Is there a bond in the 3dδ state of LiHe⁴⁺?

An electron in ℝ³ has H = −½Δ − 3/r_A − 2/r_B in atomic units, with A and B fixed R apart. In ξ = (r_A+r_B)/R and η = (r_B−r_A)/R, the level that becomes 3d in the united atom, 3dδ, has axial angular momentum m = 2, no node in ξ and no node in η. With its energy E(R), does W = E + 6/R have a well, or dip under its limit at infinite R?

Bounds are rounded outwards (lower ones down, upper ones up), with R²E rounded down and distances after "good to" up. The percentage and the limit on t come from the printed numbers, and are rounded down.

At large R, 3dδ becomes A's n = 3 parabolic state with n₁ = 0, n₂ = 0, at −1/2. There W ≈ −1/2 + 4/R + 8/R³ (uncertified), which repels at long range through the charges 2 and 2 of the fragments.

With E = −2p²/R², 2r_Ar_B(H−E) is the sum of X = −∂(ξ²−1)∂ + 4/(ξ²−1) + p²(ξ²−1) − 5Rξ on ξ > 1 and Y = −∂(1−η²)∂ + 4/(1−η²) + p²(1−η²) − Rη on |η| < 1. X's lowest eigenvalue α and Y's lowest β grow with p and cancel at the level, so 3dδ lies above a trial energy exactly when α + β > 0 there. On Laguerre and Legendre series, X and Y are diagonal plus a sum of squares. Dropping the squares beyond a cut gives exact floors under α and β, and zeroing the coefficients beyond it gives ceilings. At R = 64.1, cuts at N Laguerre and L Legendre terms give:
N | L | W ≥ | W ≤ | above −1/2?
2 | 10 | −1.0154 | −0.3676 | undecided
2 | 12 | −0.7649 | −0.4058 | undecided
2 | 14 | −0.5586 | −0.4262 | undecided
2 | 16 | −0.4611 | −0.4345 | yes
2 | 18 | −0.4411 | −0.4369 | yes
2 | 20 | −0.4381 | −0.4374 | yes

By the virial theorem the product RE falls as R grows, with slope −⟨−½Δ⟩. So a floor under E at R keeps W ≥ −1/2 inwards as far as (RE + 6)/(−1/2). From R = 80:
E(80) ≥ −0.525, so RW ≥ 80×(−0.525) + 6 = −36, good to 72.
E(72) ≥ −0.528, so RW ≥ 72×(−0.528) + 6 = −32.016, good to 64.1.
E(64.1) ≥ −0.532, so RW ≥ 64.1×(−0.532) + 6 = −28.1012, good to 56.3.
E(56.3) ≥ −0.536, so RW ≥ 56.3×(−0.536) + 6 = −24.1768, good to 48.4.
E(48.4) ≥ −0.542, so RW ≥ 48.4×(−0.542) + 6 = −20.2328, good to 40.5.
E(40.5) ≥ −0.55, so RW ≥ 40.5×(−0.55) + 6 = −16.275, good to 32.6.
E(32.6) ≥ −0.562, so RW ≥ 32.6×(−0.562) + 6 = −12.3212, good to 24.7.
E(24.7) ≥ −0.581, so RW ≥ 24.7×(−0.581) + 6 = −8.3507, good to 16.8.
E(16.8) ≥ −0.618, so RW ≥ 16.8×(−0.618) + 6 = −4.3824, good to 8.8.
E(8.8) ≥ −0.721, so RW ≥ 8.8×(−0.721) + 6 = −0.3448, good to 0.7.
E(0.7) ≥ −1.35, so RW ≥ 0.7×(−1.35) + 6 = 5.055, which isn't negative.
These 11 steps (70 ms) prove W ≥ −1/2 for all R ≤ 80. They exclude neither a well above −1/2 nor one beyond 80. The 4/R alone would allow steps of 4/(1/2) ≈ 8; the first is 8, and the shortest but the last 7.8.

As the lowest level of its symmetry, 3dδ also has a concave R²E, since in lengths scaled by R it is the minimum of expectation values that are linear in R. So its chords are floors, and 5 of them (with coefficients shown rounded) do the same work:
0 to 5: R²E from 0 to −21.84, so W ≥ 1.632/R ≥ 0.32640
5 to 10: R²E from −21.84 to −69.53, so W ≥ 25.85/R² − 3.538/R ≥ −0.09530
10 to 20: R²E from −69.53 to −239.69, so W ≥ 100.63/R² − 11.016/R ≥ −0.30149
20 to 40: R²E from −239.69 to −879.83, so W ≥ 400.45/R² − 26.007/R ≥ −0.42226
40 to 80: R²E from −879.83 to −3359.91, so W ≥ 1600.25/R² − 56.002/R ≥ −0.48996

At R = 64.1, E ≤ −0.53117 lies at least 0.0311 under −1/2, which is at least 33.2% of the repulsion 6/64.1. Multiplying both charges by t and dividing R by t multiplies E by t² and the repulsion by t³, so 3dδ would dip under its limit for t < 0.332.